A moment bootstrap for the Hubbard model on the square bilayer at n = 2/3

Spin-½ electrons move on an infinite two-dimensional lattice with sites A and B in each cell. Each cell's bonds, with the far end's cell offset in brackets, are of two types:
  α: A–A(1,0), B–B(1,0), A–A(0,1), B–B(0,1), with t = 1
  β (between the layers): A–B, with t = 1.5
Each site has five bonds.

  H = −Σ_bonds t T_ij + Σ_sites U d_i,

with T_ij = Σ_σ (c†_iσ c_jσ + h.c.), n_i = n_i↑ + n_i↓ and d_i = n_i↑ n_i↓. Here U = 2. There are n = 2/3 electrons per site, or 4/3 per cell, and e is the ground-state energy per site. Which families of operators raise the lower bound on e most?

Bounds on e are rounded outwards (lower ones down, upper ones up). Gaps and percentages come from the rounded bounds.

For any operators O_a, the matrix ⟨O_a† O_b⟩ is positive semidefinite. The expectation values (moments) of a ground state averaged over the symmetries of H obey this. So the least energy of all symmetric moments that do, and that have the given density, is a lower bound, which a sum of squares certifies. Sites are named by position, so B10 is site B of cell (1,0). The equation of motion
  [c↑(A11), H] = −[c↑(A01) + c↑(A10) + c↑(A12) + c↑(A21)] + 2 n↓(A11) c↑(A11) − 1.5 c↑(B11)
suggests which O to try.

Positive density matrices on single bonds, kept throughout, give e ≥ −3.5076. At that optimum the amplitudes g = ⟨c†_i↑ c_j↑⟩ around a site have Σg² = 5 × 0.3327² ≈ 0.553, above Pauli's limit ⟨n↑⟩(1 − ⟨n↑⟩) = 0.333 × 0.667 ≈ 0.222. Operators are taken from windows: those of radius 0 to 2, counted in bonds, around the sites A00 B00 hold 2, 10 and 26 sites. Taking as O every c_i and c†_i in the largest window gives −1.9507. That optimum has Σg² = 4 × 0.1665² + 0.2078² ≈ 0.154. The site is empty, spin up, spin down or doubly occupied with probabilities 0.33591, 0.330755, 0.330755 and 0.00258, for which Cauchy–Schwarz allows 0.330755(√0.33591 + √0.00258)² ≈ 0.131, so no state has these moments. Adding b_iσ = (2n_i,−σ − 1)c_iσ gives −1.7888. With windows of radius 0, 1 and 2 this bound is −3.5076, −2.0165 and −1.7888.

Upper bounds come from trial states. Uncorrelated sites, filled at random so as to minimize just the on-site terms, have energy 0. A Hartree–Fock state with no appreciable local spins and about equal densities on all sites gives e ≤ −1.6212. Separate strips holding 4/5 of the bonds, in matrix-product states of bond dimension 50, give e ≤ −1.4377. A gap is the distance from a lower bound to −1.6212, relative to the energy 1.6212 gained over the uncorrelated sites.

Each round now tries every remaining family and keeps the best. One-site operators fill the window of radius 2, and the others that of radius 1, which has 13 bonds. Here a pair i, j is a bond; a triple i, j, k is any three connected sites; l is two bonds from i; ñ_i = n_i − 1; S is the spin. Adjoints and all spin components are included. The 4-site ρ is the density matrix of the sites A00 B00 A01 B01. A ground state also has ⟨[H, O]⟩ = 0, which is tried for number-conserving O of low degree whose equation needs no new moments. Trials above a size limit were skipped. Each entry is the rise of the rounded lower bound, in percent of the distance 0.1676 from −1.7888 to the upper bound, and 0 stands for anything under 0.05.
family | new moments at first | round 1 | round 2 | round 3 | round 4 | round 5
{n_i, n_i², S_i, c†_i c_j} | 147 | 0 | 0 | 0.1 | 0.1 | 0
{c_i c_i, c_i c_j} | 53 | 0 | 0 | 0 | 0 | 0
ñ_i c_j | 97 | 1.5 | 0.3 | 0.3 | 0.3 | 0.2
S_i c_j | 118 | 3.6 | kept | kept | kept | kept
c†_i c_j c_j | 97 | 0.3 | 0.1 | 0.1 | 0.1 | 0.1
ñ_i ñ_j | 13 | 0 | 0 | 0 | 0 | 0
S_i b_j | 118 | 1.3 | 0.1 | 0.5 | kept | kept
ñ_i ñ_j c_k | 738 | 0 | 0 | 0 | not tried | not tried
ñ_i c_l | 163 | 0.1 | 0.2 | 0.2 | 0.2 | 0.2
S_i c_l | 205 | 0.6 | 1.2 | kept | kept | kept
S_i S_l | 53 | 0 | 0 | 0 | 0 | 0
4-site ρ | 275 | 0.2 | 0.2 | 0.4 | 0.5 | kept
⟨[H, O]⟩ = 0 | 0 | no equations | no equations | no equations | no equations | 0
Most of what S_i b_j offered in round 1 is also supplied by S_i c_j. Most of what ñ_i c_j offered in round 1 is also supplied by S_i c_j.

In the ladder each row adds to those above it. The last columns are some uncertified means at one optimum. Sums and limits use their unrounded values.
added | moments | largest matrix | seconds for this solve alone | lower bound | gap | d_i | T_ij on α | T_ij on β | S_i·S_j on α | S_i·S_j on β | Σg² | its Cauchy–Schwarz limit
bonds only | 18 | 4 | <0.1 | −3.5076 | 116% | 0.076 | 1.331 | 1.331 | −0.136 | −0.136 | 0.553 | 0.216
c_i | 33 | 26 | <0.1 | −1.9507 | 20% | 0.003 | 0.666 | 0.831 | −0.138 | −0.246 | 0.154 | 0.131
b_i | 63 | 52 | 0.1 | −1.7888 | 10% | 0.063 | 0.623 | 0.892 | −0.097 | −0.157 | 0.147 | 0.210
S_i c_j | 181 | 78 | 0.3 | −1.7828 | 10% | 0.069 | 0.625 | 0.894 | −0.046 | −0.098 | 0.148 | 0.213
S_i c_l | 436 | 118 | 2 | −1.7808 | 9.8% | 0.071 | 0.625 | 0.895 | −0.045 | −0.095 | 0.148 | 0.213
S_i b_j | 693 | 144 | 5 | −1.7800 | 9.8% | 0.071 | 0.626 | 0.894 | −0.044 | −0.096 | 0.148 | 0.214
4-site ρ | 922 | 144 | 7 | −1.7791 | 9.7% | 0.072 | 0.627 | 0.893 | −0.043 | −0.095 | 0.148 | 0.214
ñ_i c_j | 1109 | 170 | 8 | −1.7787 | 9.7% | 0.072 | 0.627 | 0.893 | −0.043 | −0.095 | 0.148 | 0.214

From the bound −1.7787 after round 5, leaving out c_i costs 0.2607; b_i costs 0.0642; S_i c_j costs 0.0042; S_i c_l costs 0.0031; S_i b_j costs 0.0010; 4-site ρ costs 0.0008; ñ_i c_j costs 0.0004.

The gap 0.1575 of the best bound splits among the terms of H by the difference of their uncertified means:
term | coefficient per site | mean in the bound | in the best trial state | part of the gap
d_i | 2 | 0.0720 | 0.1111 | 0.0782
T_ij on α bonds | −2 | 0.6266 | 0.5814 | 0.0904
T_ij on β bonds | −0.75 | 0.8926 | 0.9075 | −0.0112
These approximate parts add up to 0.1574.

Result: −1.7787 ≤ e ≤ −1.6212, a gap of 9.7%.